Bounds on BHeH⁶⁺ (isosceles triangle with apex angle 120°, R = 1 bohr) carried over from other molecules

Two electrons move in the continuum around fixed nuclei: B and He are each a distance R from H, at an angle of 120°, where R = 1. In atomic units Ĥ = h₁ + h₂ + 1/r₁₂, with h = −∇²/2 − 5/r_B − 1/r_H − 2/r_He. Energies omit the nuclear repulsion, 2/1 + 5/1 + 10/1.732 ≈ 12.774. The point group is Cs, with B at (0.54, 0, 0), H at (−0.37, −0.40, 0) and He at (−1.18, 0.20, 0). How well do certified results for other charges and sizes bound the energy E of its lowest singlet and triplet, with no new integral?

Bounds are rounded outwards (lower ones down, upper ones up), with L/κ and its weighted sum rounded down and the cost of missing charge up. Percentages come from the printed numbers.

Let another molecule have the certified lower bound L, and fit on some of these centres when enlarged κ times. Scaling gives κT − ΣZ/r + 1/r₁₂ ≥ L/κ with its charges Z, where T is the kinetic energy. From a library of solved molecules of comparable charge and size, a linear program picks some, with weights w that use no more repulsion than Ĥ has (Σw ≤ 1), and leave a share t = 1 − Σwκ ≥ 0 of T. If charges totalling z are missing once w is rounded down, they and tT are bounded like a hydrogenic atom, which costs z²/t for singlets and 5z²/(8t) for triplets. Then E is at least Σ wL/κ less that cost. Each row names a molecule, its charges and the centres that it is put on, and κ is the first two centres' distance here over that in the molecule (rounded up if irrational).

singlets of diatomics | L | κ | Z at B | Z at H | Z at He | L/κ | w
LiHe³⁺ (3, 2) on B, He | −8.620 | 1.732051/3 ≈ 0.57736 | 3 | 0 | 2 | −14.931 | 0.216
BeHe⁴⁺ (4, 2) on B, H | −16.921 | 1/1.25 = 0.8 | 4 | 2 | 0 | −21.152 | 0.41
NB¹⁰⁺ (7, 5) on B, He | −52.809 | 1.732051/1.25 ≈ 1.38565 | 7 | 0 | 5 | −38.112 | 0.276
OLi⁹⁺ (8, 3) on B, H | −69.275 | 1/0.6 = 5/3 | 8 | 3 | 0 | −41.565 | 0.059
OB¹¹⁺ (8, 5) on B, He | −69.196 | 1.732051/1 ≈ 1.73206 | 8 | 0 | 5 | −39.951 | 0.036
weighted sum |  | 74687749/75000000 | 4.98 | 0.997 | 1.992 | −26.3069 | 0.997

With z = 0.02 + 0.003 + 0.008 and t = 312251/75000000, E ≥ −26.3069 − 0.2309 = −26.5378.

singlets of up to three centres | L | κ | Z at B | Z at H | Z at He | L/κ | w
BeH₂⁴⁺ (4, 1, 1) on B, H, He | −16.201 | 1/1.25 = 0.8 | 4 | 1 | 1 | −20.252 | 0.366
CHeH⁷⁺ (6, 2, 1) on B, H, He | −38.922 | 1/0.8 = 1.25 | 6 | 2 | 1 | −31.138 | 0.13
LiHe³⁺ (3, 2) on B, He | −8.620 | 1.732051/3 ≈ 0.57736 | 3 | 0 | 2 | −14.931 | 0.13
BLi⁶⁺ (5, 3) on B, H | −28.180 | 1/1 = 1 | 5 | 3 | 0 | −28.180 | 0.124
NB¹⁰⁺ (7, 5) on B, He | −52.809 | 1.732051/1.25 ≈ 1.38565 | 7 | 0 | 5 | −38.112 | 0.248
weighted sum |  | 0.997998 | 4.99 | 0.998 | 1.996 | −26.3473 | 0.998

With z = 0.01 + 0.002 + 0.004 and t = 0.002002, E ≥ −26.3473 − 0.1279 = −26.4752. From above, the library's best singlet trial function for this shape, that of BH₂⁵⁺ (5, 1, 1) on B, H, He, with κ = 1, has T ≤ 21.981, 1/r₁₂ ≤ 2.809 and Σ1/r ≥ 9.359 at B, 2.031 at H and 1.163 at He, so E ≤ 21.981 + (2.809 − 5·9.359 − 2.031 − 2·1.163) ≤ −26.362.

triplets of diatomics | L | κ | Z at B | Z at H | Z at He | L/κ | w
LiHe³⁺ (3, 2) on B, H | −9.062 | 1/1.5 = 2/3 | 3 | 2 | 0 | −13.593 | 0.428
BeLi⁵⁺ (4, 3) on B, H | −17.246 | 1/1.25 = 0.8 | 4 | 3 | 0 | −21.558 | 0.047
BeLi⁵⁺ (4, 3) on B, He | −15.518 | 1.732051/2 ≈ 0.86603 | 4 | 0 | 3 | −17.919 | 0.095
NBe⁹⁺ (7, 4) on B, He | −40.643 | 1.732051/1.25 ≈ 1.38565 | 7 | 0 | 4 | −29.332 | 0.284
OBe¹⁰⁺ (8, 4) on B, He | −49.039 | 1.732051/1.25 ≈ 1.38565 | 8 | 0 | 4 | −35.391 | 0.143
weighted sum |  | 14953181/15000000 | 4.984 | 0.997 | 1.993 | −21.9246 | 0.997

With z = 0.016 + 0.003 + 0.007 and t = 46819/15000000, E ≥ −21.9246 − 0.1354 = −22.0600.

triplets of up to three centres | L | κ | Z at B | Z at H | Z at He | L/κ | w
LiHeH⁴⁺ (3, 1, 2) on B, H, He | −8.694 | 1/2 = 0.5 | 3 | 1 | 2 | −17.388 | 1/3
CHeH⁷⁺ (6, 1, 2) on B, H, He | −28.326 | 1/0.8 = 1.25 | 6 | 1 | 2 | −22.661 | 2/3
weighted sum |  | 1 | 5 | 1 | 2 | −20.9034 | 1

No charge is missing, so E ≥ −20.9034. From above, the library's best triplet trial function for this shape, that of CHeH⁷⁺ (6, 1, 2) on B, H, He, with κ = 1.25, has T ≤ 21.799, 1/r₁₂ ≤ 1.074 and Σ1/r ≥ 7.198 at B, 3.170 at H and 2.417 at He, so E ≤ 21.799/1.25² + (1.074 − 5·7.198 − 3.170 − 2·2.417)/1.25 ≤ −20.384.

Solving this system directly shows the losses. In brackets is each bound's distance from the direct upper bound, relative to the ionization energy (the ion's ground energy, from a separate trial function, less this level's upper bound: −14.665 + 26.369 = 11.704 for ¹A′, −14.665 + 20.454 = 5.789 for ³A′):

spin | direct enclosure | direct, without electron repulsion | carried lower bounds | carried upper bound
singlet | [−26.3696267, −26.3695801] | −29.334 (25%) | −26.5378 (1.4%), −26.4752 (0.90%) | −26.362 (0.065%)
triplet | [−20.455543, −20.454966] | −21.330 (15%) | −22.0600 (28%), −20.9034 (7.7%) | −20.384 (1.2%)

The carried bounds alone put the triplet at least 5.4586 above the singlet.